Stark shift of 1,1-dimethylhydrazine at 150 kV/cm

Treat 1,1-dimethylhydrazine (SMILES CN(C)N), with the dihedral (lone pair)–N–N–(lone pair) near 180°, as a rigid rotor with principal axes a, b and c, ignoring nuclear spin and any torsion or inversion (whose tunnelling can average away a component of a real dipole). Its calculated dipole (B3LYP/def2-SVPD) is 0.03 D along the b axis and 0.64 D along the c axis. With no angular momentum about the field, a state is a function of the field's direction n = (x, y, z) in the frame (a, b, c). In GHz, with its rounded rotational constants, a coupling of 0.5034 per D·kV/cm and L = −i n×∇ on the unit sphere,

H = 9.055 L_x² + 8.883 L_y² + 5.023 L_z² − 2.3y − 48.3z.

Bound its lowest eigenvalue E, and how well 150 kV/cm orients the dipole. All claims are about this model, not about experiment.

Bounds, including derived ones and any figure marked "at least", are rounded outwards (lower ones down, upper ones up), and the field term's minimum is rounded down. Gaps and percentages come from the printed bounds.

The field term alone gives E ≥ −48.3548. To use the kinetic energy, take Barta's bound E ≥ min Hψ/ψ with ψ = exp(k·n). The linear part of this local energy is (14.078k_y − 2.3)y + (17.938k_z − 48.3)z, when k_x = 0, and the rest is −9.055(n×k)_x² − 8.883(n×k)_y² − 5.023(n×k)_z². Cancelling the linear part, with k ≈ (0, 0.163, 2.69), proves E ≥ −65.9, worse than before. The better choice k = (0, 0.073, 1.37) has

Hψ/ψ ≈ −1.272y − 23.725z − 16.699x² − 16.995y² + 1.811yz − 0.048z².

Add 17.05(x² + y² + z² − 1), which is zero, and complete the squares:

0.3507x² + 0.05467(y + 16.56z − 11.64)² + 2.001(z − 0.6621)² − 25.33.

Done in exact fractions, this gives E ≥ −25.33.

From above, k = (0, 0.09, 1.6) has |⟨n⟩| = coth 2|k| − 1/(2|k|) = 0.691288, with |k| = 1.60253, and energy (0.691288/1.60253)(7.039·0.09² + 8.969·1.6² − 2.3·0.09 − 48.3·1.6). Hence E ≤ −23.49.

For a convergent ladder, keep the spherical harmonics up to J, and within the rest replace the field term by its minimum, about −48.3548. That lowers H and leaves only shell J + 1 coupled; higher shells lie above 5.023(J + 2)(J + 3) − 48.3548. At J = 0 the coupled levels solve E = −2.3²/[3(−34.28 − E)] − 48.3²/[3(−30.42 − E)], the rest of shell 1 lies at −34.45, and the bound is the least of all these.

J | lower | Ritz (upper) | gap/|E| | time
0 | −48 | 0 | 203% | 5 ms
1 | −28.3 | −20.3 | 34% | 5 ms
2 | −23.76 | −23.42 | 1.4% | 4 ms
3 | −23.6312 | −23.6246 | 0.028% | 5 ms
4 | −23.629608 | −23.629546 | 0.00026% | 6 ms
5 | −23.629598 | −23.629597 | 4.2×10⁻⁶% | 8 ms

So the exponentials miss E by 7.2% from below and 0.59% from above, and the ladder passes them at J = 2 and J = 3. Second-order perturbation theory, −(2.3²/14.078 + 48.3²/17.938)/3 = −43.5, is too low by at least 19. Harmonic libration about the field, with quanta 29.30 and 29.59, gives half their sum less 48.3548, or −18.91, too high by at least 4.7. Taken alone, the dipole along b gives [−0.12446, −0.12445] and the dipole along c gives [−23.587, −23.586]; their sum is too low by at least 0.080.

E is concave in the field, and its slope against the relative field is −√(2.3² + 48.3²)⟨cos⟩, for the angle between dipole and field. At 148.5 and 151.5 kV/cm it is at least −23.29544 and −23.96454, against at most −23.62959 midway. So (−23.29544 + 23.62959)/0.01 ≤ √(2.3² + 48.3²)⟨cos⟩ ≤ (−23.62959 + 23.96454)/0.01, and for 1,1-dimethylhydrazine ⟨cos⟩ lies in [0.6910, 0.6927]. The last Ritz state has ⟨n⟩ = (0, 0.038, 0.691), uncertified, for a dipole along (0, 0.048, 0.999). The next eigenvalue of this H, 13.906 above E without a field, lies in [2.623899, 2.623903] by the last row's matrices, which is 26.2534 to 26.2536 above it.

Gaps and ratios use the printed bounds unless stated. Intermediate decimals and uncertified values are each rounded from full precision. The comparisons with E use the table's best bounds, which are tighter than the worked exponentials'.